Gap between bands 1 and 2 in the continuum model of graphene twisted by 1.1°

Write wave vectors in the basis of two unit moiré reciprocal vectors, the second 60° anticlockwise of the first, so that G has integer entries and K = (1/3, 1/3). In one valley and in meV, layer 1 has 330 σ·p with p = k + G + K, and layer 2 has 330 σ·p with p = k + G − K. Tunnelling from 2 to 1 is T = Σ (80 + 110 σ·n) exp(iq·r), over q = (−1/3, −1/3), (2/3, −1/3), (−1/3, 2/3), where n is q's direction turned anticlockwise by 90°. Number the bands in order as …, −1, 1, …, continuing from the bare cones. Bound Δ = min E₂(k) − max E₁(k).

Bounds, including those on ‖W‖ and |k| below, are rounded outwards (lower ones down, upper ones up). Percentages and bounds on Δ come from the printed numbers.

T is 80 times one sum of three phases on its diagonal, and 110 times two others off it, and the three sums' squared sizes add up to 9. So W, which is all of H but the kinetic term, has ‖W‖ ≤ 3√(80² + 110²) ≤ 409.

H has no lowest level, so a truncated matrix A gives no bound by itself. In the window |E| < 120, and for |k| ≤ 0.578, an omitted wave keeps a margin d = 330(|G ± K| − 0.578) − 409 − 120. If every d is positive, the omitted block of H − E has an inverse between ±1/d, even while W is being switched on. So by the Schur complement, with N states kept, bands 1 and 2 lie between levels N/2 + 1 and N/2 + 2 of A − R and the same levels of A + R, where R = Σ W|p⟩⟨p|W/d over the omitted states. A bound counts only if it falls inside the window. Where a coarse search puts the edges:

states | least d | E₁ at (5/12, −5/12), in A | certified | E₂ at (1/12, −1/12), in A | certified
24 | 330(√(7/3) − 0.578) − 529 ≈ −216 | 0.33 | no bound | 39.72 | no bound
48 | 330(√(13/3) − 0.578) − 529 ≈ −33 | 0.06 | no bound | 38.39 | no bound
108 | 330(√(25/3) − 0.578) − 529 ≈ 233 | 0.36 | [0.29, 0.43] | 38.232 | [38.202, 38.260]
168 | 330(√(37/3) − 0.578) − 529 ≈ 439 | 0.362 | [0.360, 0.363] | 38.231 | [38.230, 38.232]

In A, E₁ is too low with 24 or 48 states, and E₂ is too high with 24 or 48 states. Threefold rotations leave 1/3 of the zone, a polygon with corners Γ = (0, 0), M′ = (1/2, −1/2), M = (0, 1/2), K′ = (2/3, −1/3) and K = (1/3, 1/3).

k | bare cones | E₁ | E₂
Γ | 191, 191 | [0.0, 0.1] | [39.4, 39.5]
M′ | 95, 95 | [0.3, 0.4] | [103.7, 103.8]
K | 0, 191 | [−0.1, 0.1] | [101.1, 101.2]
K′ | 0, 191 | [−0.1, 0.1] | [101.1, 101.2]

A is affine in k. On a triangle, the top Ritz value of A + R in the centre's states up to band 1 is convex, and so greatest at a corner. Six triangles give E₁ ≤ 28.6, as the worst cell keeps the better bound that the same test gave on a larger cell, from which it was cut:

corners | top Ritz value there | bound kept from a larger cell
Γ, M, (1/6, 1/6) | 24.2, 13.2, 4.4 | –
Γ, (1/3, −1/6), K | 23.7, 16.6, 24.6 | –
Γ, M′, (1/3, −1/6) | 24.2, 13.2, 4.4 | –
(1/6, 1/6), M, K | 5.0, 8.0, 6.1 | –
(1/3, −1/6), M′, K′ | 5.0, 8.0, 6.1 | –
(1/3, −1/6), K′, K | 9.1, 15.2, 28.7 | 28.6 on Γ, K′, K

For E₂, add to A − R a large multiple of the projector on the centre's states up to band 1. By its rank, the least eigenvalue is still at most the level that bounds E₂. That is concave, and so least at a corner. Six triangles give E₂ ≥ 7.6:

corners | least eigenvalue there
Γ, M, (1/6, 1/6) | 8.8, 95.0, 67.3
Γ, (1/3, −1/6), K | 7.6, 51.0, 81.1
Γ, M′, (1/3, −1/6) | 8.8, 95.0, 67.3
(1/6, 1/6), M, K | 69.0, 95.8, 95.3
(1/3, −1/6), M′, K′ | 69.0, 95.8, 95.3
(1/3, −1/6), K′, K | 64.1, 84.3, 70.6

Conversely, E₁ ≥ 0.36 at M and E₂ ≤ 37.13 at (0, 3/64), found by the bisection below, so Δ ≤ 36.77. The slack is the distance to that, as a share of its size. Now bisect the worst cell repeatedly, each half keeping its parent's bound if that is better.

triangles | max E₁ ≤ | min E₂ ≥ | Δ ≥ | slack | time
6 + 6 | 28.6 | 7.6 | −21.0 | 157% | 0.4 s
24 + 24 | 8.0 | 35.5 | 27.5 | 25% | 2.1 s
100 + 100 | 2.1 | 37.0 | 34.9 | 5.1% | 10 s
400 + 100 | 0.67 | 37.06 | 36.39 | 1.0% | 25 s

So 36.39 ≤ Δ ≤ 36.77 meV. Discarding the cells whose bounds rule them out puts the minimum within 0.057 of (0, 3/64), up to symmetry.